Low levels of a harmonic trap with a Gaussian plug in two dimensions, bounded by tangent power laws

In the continuum in two dimensions, H = −½∇² + V(r) (ħ = 1, unit mass), with V(r) = r²/2 + e^(−0.5r²). A level (n,ℓ) has n radial nodes and angular momentum ℓ. Bound (0,0), (0,1), (0,2), (1,1), (0,3), (1,2), (0,4), (2,1) and (1,3), with errors relative to each level's kinetic energy.

Bounds are rounded outwards (lower ones down, upper ones up). Errors and gaps come from the printed numbers.

Here V′ = r − r e^(−0.5r²) is positive, and V″ = 1 + (r² − 1)e^(−0.5r²). If V is a convex function of h(r), each tangent c + a h lies below V and bounds every level from below, by min–max. Concavity gives upper bounds. Any contact radius t is valid. The tables round the best t, and give the tangent's a and c, the level in the potential a h, and the bound that results. Errors are measured from the middle of the node count's intervals, in the last table.

For h = r², rV″ − V′ = r³e^(−0.5r²) is positive, so V is convex in h. Then a = 0.5 − 0.5e^(−0.5t²) and c = (1 + 0.5t²)e^(−0.5t²). The oscillator gives E ≥ c + M√(0.5a), with M = 4n + 2ℓ + 2. This is best where t³V′ = t⁴ − t⁴e^(−0.5t²) equals 0.25M².
level | M | t | a | c | level of a h | lower | error
(0,0) | 2 | 1.19 | 0.2537 | 0.8414 | 0.7123 | 1.553 | 21%
(0,1) | 4 | 1.55 | 0.34959 | 0.6622 | 1.6723 | 2.334 | 9.9%
(0,2) | 6 | 1.83 | 0.40629 | 0.5012 | 2.7043 | 3.205 | 5.5%
(1,1) | 8 | 2.1 | 0.4449 | 0.353 | 3.773 | 4.12 | 9.1%
(0,3) | 8 | 2.1 | 0.444875 | 0.3534 | 3.7731 | 4.126 | 3.3%
(1,2) | 10 | 2.3 | 0.4645 | 0.259 | 4.819 | 5.07 | 6.5%
(0,4) | 10 | 2.3 | 0.46450 | 0.2588 | 4.8192 | 5.078 | 2.0%
(2,1) | 12 | 2.5 | 0.4780 | 0.181 | 5.867 | 6.04 | 6.7%
(1,3) | 12 | 2.5 | 0.4780 | 0.181 | 5.867 | 6.04 | 4.6%

For h = r⁴, rV″ − 3V′ = (2r + r³)e^(−0.5r²) − 2r is negative, so V is concave in h. Then a = 0.25(1 − e^(−0.5t²))/t² and c = 0.25t² + (1 + 0.25t²)e^(−0.5t²). By scaling, E ≤ c + 0.5ε(2a)^(1/3), where ε is a node-count bound for −∇² + r⁴.
level | ε | t | a | c | level of a h | upper | error
(0,0) | 2.3449 | 1.26 | 0.08627 | 1.0285 | 0.6527 | 1.682 | 11%
(0,1) | 5.3943 | 1.61 | 0.070058 | 1.0989 | 1.4009 | 2.500 | 9.3%
(0,2) | 8.9281 | 1.88 | 0.05865 | 1.2053 | 2.1852 | 3.40 | 8.8%
(1,1) | 13.812 | 2.2 | 0.04706 | 1.407 | 3.141 | 4.55 | 13%
(0,3) | 12.844 | 2.1 | 0.05044 | 1.334 | 2.990 | 4.33 | 7.6%
(1,2) | 18.311 | 2.4 | 0.04097 | 1.577 | 3.977 | 5.56 | 14%
(0,4) | 17.078 | 2.3 | 0.04390 | 1.487 | 3.795 | 5.29 | 6.8%
(2,1) | 23.776 | 2.6 | 0.03572 | 1.782 | 4.933 | 6.72 | 16%
(1,3) | 23.032 | 2.6 | 0.035723 | 1.782 | 4.779 | 6.57 | 14%

A validated node count gives the true levels. They are shown with the gap between the best bounds above, the uncertified kinetic energy and mean radius, and the local power 1 + rV″/V′ there:
level | E between | envelope gap | ⟨T⟩ | ⟨r⟩ | power
(0,0) | 1.6375 and 1.6376 | 33% | 0.395 | 1.01 | 3.53
(0,1) | 2.4199 and 2.4200 | 19% | 0.864 | 1.44 | 3.14
(0,2) | 3.2800 and 3.2801 | 14% | 1.36 | 1.75 | 2.85
(1,1) | 4.294 and 4.295 | 23% | 1.91 | 1.87 | 2.74
(0,3) | 4.1877 and 4.1878 | 11% | 1.88 | 2.00 | 2.63
(1,2) | 5.227 and 5.228 | 20% | 2.41 | 2.12 | 2.53
(0,4) | 5.1261 and 5.1262 | 8.8% | 2.40 | 2.23 | 2.45
(2,1) | 6.237 and 6.238 | 23% | 2.93 | 2.24 | 2.44
(1,3) | 6.172 and 6.173 | 18% | 2.91 | 2.34 | 2.38

Of the eight steps between these levels in order of energy, the envelopes prove (0,0) < (0,1), (0,1) < (0,2), (0,2) < (0,3), (1,1) < (0,4) and (1,2) < (1,3).